Weighted clusters for a Kitaev–Heisenberg-type model on the martini lattice, K = (−1, −1, −1, −1), J = 0.2

Spins 1/2 with Pauli matrices σ = (X, Y, Z) sit on the infinite martini lattice (a honeycomb lattice with every other site replaced by a triangle). Its 2D cell has eight sites (A1, A2, B1 to B4, C1, C2), and C2(0,−1) is C2 shifted by (0,−1) cells. Each cell's twelve bonds form four symmetry classes:
class 1, K₁ = −1: x-bonds A1–B1, A2–B3; y-bonds A1–B2, A2–B4 (making three-site paths)
class 2, K₂ = −1: z-bonds B1–B2, B3–B4 (making dimers)
class 3, K₃ = −1: z-bonds A1–C2(0,−1), A2–C1 (making dimers)
class 4, K₄ = −1: x-bonds B2–C1, B4–C2; y-bonds B1–C1(−1,0), B3–C2(1,0) (making three-site paths)
H = Σ K σᵞᵢσᵞⱼ + J Σ σᵢ·σⱼ counts each bond once, with J = 0.2. Here γ is the bond's own axis. Bound the ground-state energy per site, e.

Bounds are rounded outwards (lower ones down, upper ones up). Unless stated otherwise, gaps and percentages come from the printed numbers.

Let k₁, k₂, k₃, k₄ be the means of ⟨σᵞσᵞ⟩ over each class and c₁, c₂, c₃, c₄ those of ⟨σ·σ⟩ over each class. Then e = −0.5 k₁ − 0.25 k₂ − 0.25 k₃ − 0.5 k₄ + 0.1 c₁ + 0.05 c₂ + 0.05 c₃ + 0.1 c₄. A symmetry that permutes the bonds' axes permutes X, Y and Z with them, by a rotation that includes time reversal if the permutation is odd. One bond is diagonal in Bell states, with levels 0.4, 1.2, −0.8, −0.8. Term by term, e ≥ −(3/2) × 0.8 = −1.2000.

Any state bounds e from above. These repeat a unit along the given cell vectors, perhaps with commuting or disjoint gates on top, so that interval arithmetic can evaluate them on the infinite lattice.
optimized unit | repeated by | e ≤
eight unentangled spins | (1,0) (0,1) | −0.6 + 10⁻⁶
eight spins with 12 commuting gates exp(−iθSᶻSᶻ), one a bond, in local axes | (1,0) (0,1) | −0.6819
one 16-site cluster | (1,1) (1,−1) | −0.6690
one 16-site cluster joined by two 4-site, one 3-site and one 2-site gate | (2,0) (0,1) | −0.6856

For Anderson's cluster bound, spread one cell's total couplings, −4 for k₁, −2 for k₂, −2 for k₃, −4 for k₄, 0.8 for c₁, 0.4 for c₂, 0.4 for c₃ and 0.8 for c₄, over the matching terms in a cluster, to make an operator W. Averaged over its symmetry copies, ⟨W⟩ = 8e in the ground state, so e ≥ λ/8 for its lowest eigenvalue λ. The weights can be tuned, and other terms added with weights that cancel over equivalent places, since neither changes that average. These are four of 34 clusters tried with tuned weights, each the best trade-off of bound and simplicity in its size range, except IV, picked as a weaker contrast:
I, B1 with its three neighbours and three further sites: B1, A1, B2, C1(−1,0), A2(−1,0), B2(−1,0), C2(0,−1)
II, B1 with its three neighbours and five further sites: B1, A1, B2, C1(−1,0), A2(−1,0), B2(−1,0), C2(0,−1), C1, B3(−1,−1)
III, a class-1 bond with its three neighbours and six further sites: A1, B1, B2, C2(0,−1), C1(−1,0), C1, B3(−1,−1), B2(−1,0), A2(−1,0), B4(0,−1), A2
IV, a 9-site ring with two of its six neighbours: A1, B2, C1, B1(1,0), A1(1,0), C2(1,−1), B3(0,−1), B4(0,−1), C2(0,−1), A2(0,−1), A2

The table has certified lower bounds on e, with the number of free weights in brackets. The gap is from a row's best bound to the best trial state's energy, relative to that energy's magnitude, 0.6856.
cluster | sites | bonds by class | equal weights | tuned weights | added pair terms | gap | seconds
I | 7 | 2+1+2+2 | −0.7480 | −0.7229 (6) | −0.7161 (21) | 4.4% | 0.3
II | 9 | 2+1+2+4 | −0.7532 | −0.7100 (10) | −0.7034 (42) | 2.6% | 2
III | 11 | 2+1+3+5 | −0.7438 | −0.7046 (14) | −0.6980 (90) | 1.8% | 34
IV | 11 | 4+1+3+4 | −0.7457 | −0.7321 (6) | −0.7224 (21) | 5.4% | 6
On III, tuned weights close 67% of the gap from −0.7438 and added pair terms 11%. The 9 sites of II beat the 11 of IV by 0.019.

Number the sites of II from 1 to 9. Each row's terms share its weight evenly.
for | terms | equal weight | mean in a ground state of that W | tuned weight
k₁ | 1–2 | −2 | 0.797 | −2.32
k₁ | 2–3 | −2 | 0.324 | −1.68
k₂ | 1–3 | −2 | 0.368 | −2
k₃ | 2–7 | −1 | 0.332 | −0.95
k₃ | 4–5 | −1 | 0.582 | −1.05
k₄ | 1–4 | −1 | 0.197 | −1.98
k₄ | 3–8 | −1 | 0.849 | −0.87
k₄ | 4–6 | −1 | 0.772 | −1.05
k₄ | 7–9 | −1 | 0.914 | −0.1
c₁ | 1–2 | 0.4 | 0.864 | 0.53
c₁ | 2–3 | 0.4 | −0.282 | 0.27
c₂ | 1–3 | 0.4 | −0.175 | 0.4
c₃ | 2–7 | 0.2 | 0.113 | 0.2
c₃ | 4–5 | 0.2 | 0.214 | 0.2
c₄ | 1–4 | 0.2 | −0.408 | 0.37
c₄ | 3–8 | 0.2 | 0.799 | 0.18
c₄ | 4–6 | 0.2 | 0.632 | 0.24
c₄ | 7–9 | 0.2 | 0.836 | 0.01
Equal weights let k₄ be 0.197 on 1–4 but 0.914 on the equivalent 7–9. Tuning gives these two terms the weights −2.0 and −0.10, and both means become 0.476 in a mixture of the tuned W's lowest states. With these rounded weights, interval Cholesky factorization proves W ≥ −5.6819, so e ≥ −0.7103. The table's −0.7100 comes from a separate certificate, with the weights tuned to seven decimals.

That optimum still tells apart operators that the lattice makes equivalent. Added terms equalize the sets (a), (b) and (c) in turn, each the best of up to four tried, using five of the 32 further free weights.
set | added terms | mean just before its turn | weight
(a) | X₁X₅ | −0.033 | 0.014
(a) | X₂X₉ | −0.123 | −0.044
(a) | Y₅Y₆ | 0.150 | 0.03
(b) | X₄X₇ | 0.049 | −0.034
(b) | Y₇Y₈ | 0.223 | 0.034
(c) | Z₁Z₅ | −0.596 | −0.034
(c) | Z₂Z₉ | −0.440 | 0.061
(c) | Z₅Z₆ | −0.627 | −0.027
The 18 earlier weights are now −2.259, −1.741, −2, −0.995, −1.005, −2.004, −0.868, −1.085, −0.043, 0.504, 0.296, 0.4, 0.221, 0.179, 0.357, 0.206, 0.282, −0.045. With this rounding, W ≥ −5.6703, so e ≥ −0.7088, a gain of 0.0015. With unrounded weights, the three steps bring 25.7%, 24.7% and 49.6% of the gain. The table's −0.7034 comes from a separate certificate, with all 42 free weights tuned to seven decimals.

The best lower bound is the table's entry for III with added pair terms, whose certificate isn't printed. So −0.6980 ≤ e ≤ −0.6856, which is 0.0856 to 0.0980 below the unentangled state's −0.6. Diagonalizing 16 sites with periods (2,0) (0,1) gives an uncertified −0.6873.
uncertified mean | optimum of cluster III | best trial state | difference × coefficient in e
k₁ | 0.4771 | 0.2661 | 0.1055
k₂ | 0.4713 | 0.8409 | −0.0924
k₃ | 0.5004 | 0.8372 | −0.0842
k₄ | 0.5126 | 0.2960 | 0.1083
c₁ | 0.1070 | −0.3892 | −0.0496
c₂ | 0.0949 | 0.9022 | 0.0404
c₃ | 0.1539 | 0.8115 | 0.0329
c₄ | 0.1668 | −0.3185 | −0.0485
The last column adds up to 0.0124, which is cluster III's gap.

Retuning cluster III, without added terms, at other values of J gives these bounds, beside some of its uncertified means:
J | e ≥ | c₁ | c₂ | c₃ | c₄
−0.4 | −1.2610 | 0.86 | 0.90 | 0.89 | 0.88
−0.2 | −1.0091 | 0.73 | 0.83 | 0.82 | 0.81
0 | −0.7983 | 0.55 | 0.45 | 0.51 | 0.57
0.4 | −0.7118 | −0.47 | 0.31 | 0.33 | −0.38
0.6 | −0.8129 | −0.84 | 0.36 | 0.31 | −1.03
1 | −1.3756 | −0.72 | −0.79 | −1.51 | −1.55
Used as a trial state at another J, the original ground state has energy e + (0.5 c₁ + 0.25 c₂ + 0.25 c₃ + 0.5 c₄)(J − 0.2), which can't be below that row's bound. Since e ≤ −0.6856, J = 0.4 gives 0.5 c₁ + 0.25 c₂ + 0.25 c₃ + 0.5 c₄ ≥ (−0.7118 + 0.6856)/0.2 ≥ −0.131 and J = 0 gives 0.5 c₁ + 0.25 c₂ + 0.25 c₃ + 0.5 c₄ ≤ (−0.7983 + 0.6856)/(−0.2) ≤ 0.564.